Order of two Bloch levels at k = (1/2, 1/2, 0) in a base-centred monoclinic lattice with space group C2/c

A particle in the infinite continuum has H = −∇² + V, with

V = 2 C₁ − 1.5 C₂
C₁ = cos x cos y
C₂ = sin(x − z) sin y

The coordinates are the phases bᵢ·r of the conventional cell's reciprocal basis, so ∇² = ∂x² + 0.5∂x∂z + 1.25∂y² + 1.5∂z², with energies in units of ħ²b₁²/2m. Reciprocal vectors G = (h, j, l) have integer entries with h + j even, and |G|² = h² + 0.5hl + 1.25j² + 1.5l².

At Bloch vector k = (1/2, 1/2, 0), sector A is even under (x, y, z) → (−x, −y, −z). Sector B is odd under (−x, −y, −z). Bound their lowest levels, E_A and E_B, and Δ = E_B − E_A.

Bounds are rounded outwards (lower ones down, upper ones up), and each term in a sum's upper bound is rounded up. Percentages, and bounds on Δ for this V, come from the printed numbers.

Term by term V ≥ −(2×1 + 1.5×1) = −3.5, and subdividing the cell proves V ≥ v = −2.51.

Sector A has symmetrized waves of kinetic energy 0.5625, 1.8125, 2.3125, …, of which eight are needed.

function | kinetic energy t | mean square
f₁ = cos(x/2 + y/2) | 0.5625 | 1/2
f₂ = cos(x/2 + y/2 − z) | 1.8125 | 1/2
f₃ = cos(3x/2 − y/2) | 2.5625 | 1/2
f₄ = cos(x/2 − 3y/2) | 3.0625 | 1/2
f₅ = cos(3x/2 − y/2 − z) | 3.3125 | 1/2
f₆ = cos(x/2 − 3y/2 − z) | 4.3125 | 1/2
f₇ = cos(3x/2 + 3y/2) | 5.0625 | 1/2
f₈ = cos(3x/2 + 3y/2 − z) | 5.8125 | 1/2

C₁f₁ = (1/4) f₁ + (1/4) f₃ + (1/4) f₄ + (1/4) f₇
C₂f₁ = −(1/4) f₂ + (1/4) f₅ + (1/4) f₆ − (1/4) f₈
Vf₁ = 0.5 f₁ + 0.375 f₂ + 0.5 f₃ + 0.5 f₄ − 0.375 f₅ − 0.375 f₆ + 0.5 f₇ + 0.375 f₈

So f₁ has energy θ = 0.5625 + 0.5 = 1.0625, and squared couplings (after normalization) w₂ = 0.375² = 0.140625, w₃ = 0.5² = 0.25, w₄ = 0.5² = 0.25, w₅ = 0.375² = 0.140625, w₆ = 0.375² = 0.140625, w₇ = 0.5² = 0.25 and w₈ = 0.375² = 0.140625. W = V − v is nonnegative with mean 3.01 in f₁, so Cauchy–Schwarz gives W ≥ |Wf₁⟩⟨Wf₁|/⟨f₁, Wf₁⟩ (Aronszajn). This rank-one term lifts the lowest level of −∇² + v from −1.9475 to at least E, for any E between that and the next level, −0.6975, at which Σ w/(t + v − E) ≤ 3.01²/(E + 1.9475) − 3.01. At E = −0.74 the left side is 0.140625/0.0425 + 0.25/0.7925 + 0.25/1.2925 + 0.140625/1.5425 + 0.140625/2.5425 + 0.25/3.2925 + 0.140625/4.0425 ≤ 3.309 + 0.316 + 0.194 + 0.092 + 0.056 + 0.076 + 0.035 = 4.078 and the right is at least 4.493, so E_A ≥ −0.74. V averages 0 in f₃, so f₁ + u f₃ has energy (1.0625 + u + 2.5625 u²)/(1 + u²), and u = −0.3 gives E_A ≤ 0.92.

Sector B starts at t = 0.5625, 1.8125, 2.3125, …, of which eight are needed.

function | t | mean square
g₁ = sin(x/2 + y/2) | 0.5625 | 1/2
g₂ = sin(x/2 + y/2 − z) | 1.8125 | 1/2
g₃ = sin(3x/2 − y/2) | 2.5625 | 1/2
g₄ = sin(x/2 − 3y/2) | 3.0625 | 1/2
g₅ = sin(3x/2 − y/2 − z) | 3.3125 | 1/2
g₆ = sin(x/2 − 3y/2 − z) | 4.3125 | 1/2
g₇ = sin(3x/2 + 3y/2) | 5.0625 | 1/2
g₈ = sin(3x/2 + 3y/2 − z) | 5.8125 | 1/2

C₁g₁ = −(1/4) g₁ + (1/4) g₃ − (1/4) g₄ + (1/4) g₇
C₂g₁ = (1/4) g₂ + (1/4) g₅ − (1/4) g₆ − (1/4) g₈
Vg₁ = −0.5 g₁ − 0.375 g₂ + 0.5 g₃ − 0.5 g₄ − 0.375 g₅ + 0.375 g₆ + 0.5 g₇ + 0.375 g₈

Here θ = 0.5625 − 0.5 = 0.0625, and w₂ = 0.375² = 0.140625, w₃ = 0.5² = 0.25, w₄ = 0.5² = 0.25, w₅ = 0.375² = 0.140625, w₆ = 0.375² = 0.140625, w₇ = 0.5² = 0.25 and w₈ = 0.375² = 0.140625. Now W has mean 2.01, and E = −0.85 lies between −1.9475 and −0.6975. The sum is 0.140625/0.1525 + 0.25/0.9025 + 0.25/1.4025 + 0.140625/1.6525 + 0.140625/2.6525 + 0.25/3.4025 + 0.140625/4.1525 ≤ 0.923 + 0.278 + 0.179 + 0.086 + 0.054 + 0.074 + 0.034 = 1.628, against 2.01²/1.0975 − 2.01 ≥ 1.671, so E_B ≥ −0.85. V averages 0 in g₃, so g₁ + u g₃ has energy (0.0625 + u + 2.5625 u²)/(1 + u²), and u = −0.19 gives E_B ≤ −0.03.

So far −1.77 ≤ Δ ≤ 0.71, which leaves the order open. Now let P project on a sector's n functions of least kinetic energy, listed above or not. Ritz's upper bound ignores the rest. Schur's lower bound keeps the couplings to them, but lowers V to −2.51 among them. Aronszajn's lowers W = V + 2.51 ≥ 0 to WP(PWP)⁻¹PW, and also bounds the second level, which Temple's inequality needs.

sector | n | Ritz (upper) | Schur | Aronszajn | Temple | (upper − best lower)/splitting | time
A | 1 | 1.07 | −0.82 | −0.74 | no bound | 235% | 5 ms
A | 3 | 0.88 | −0.39 | −0.18 | no bound | 138% | 4 ms
A | 7 | 0.54 | 0.37 | 0.38 | −0.21 | 21% | 4 ms
A | 16 | 0.463 | 0.441 | 0.443 | 0.276 | 2.6% | 5 ms
A | 36 | 0.44776 | 0.44706 | 0.44708 | 0.43709 | 0.088% | 8 ms
A | 82 | 0.447190 | 0.447178 | 0.447178 | 0.446885 | 0.0016% | 17 ms
B | 1 | 0.07 | −1.02 | −0.85 | no bound | 119% | 2 ms
B | 3 | −0.01 | −0.74 | −0.58 | −4.29 | 74% | 2 ms
B | 7 | −0.23 | −0.39 | −0.37 | −0.62 | 18% | 2 ms
B | 16 | −0.3159 | −0.3255 | −0.3248 | −0.3658 | 1.2% | 3 ms
B | 36 | −0.32246 | −0.32326 | −0.32324 | −0.32922 | 0.10% | 5 ms
B | 82 | −0.3231264 | −0.3231304 | −0.3231304 | −0.3231871 | 0.00052% | 11 ms

Hence −0.7703204 ≤ Δ ≤ −0.7703044, and B is lower. Among all the levels at this k (uncertified), E_A is band 2 and E_B is band 1.

First-order perturbation theory gives Δ = −1. Second order gives 1.0625 − 0.140625/1.25 − 0.25/2 − 0.25/2.5 − 0.140625/2.75 − 0.140625/3.75 − 0.25/4.5 − 0.140625/5.25 ≈ 0.554 for A, which is provably too high, by about 14% of |Δ|. For B it gives 0.0625 − 0.140625/1.25 − 0.25/2 − 0.25/2.5 − 0.140625/2.75 − 0.140625/3.75 − 0.25/4.5 − 0.140625/5.25 ≈ −0.446, which is provably too low, by about 16% of |Δ|.

By Hellmann–Feynman, ⟨C⟩ is a level's slope in that term's amplitude. The means in the converged states are uncertified, and the last column is proved.

term | mean in f₁ | in state A | in g₁ | in state B | Δ without the term
C₁ | 1/4 | −0.10 | −1/4 | −0.46 | [−0.000001, 0.000001]
C₂ | 0 | 0.38 | 0 | 0.17 | [−0.986, −0.985]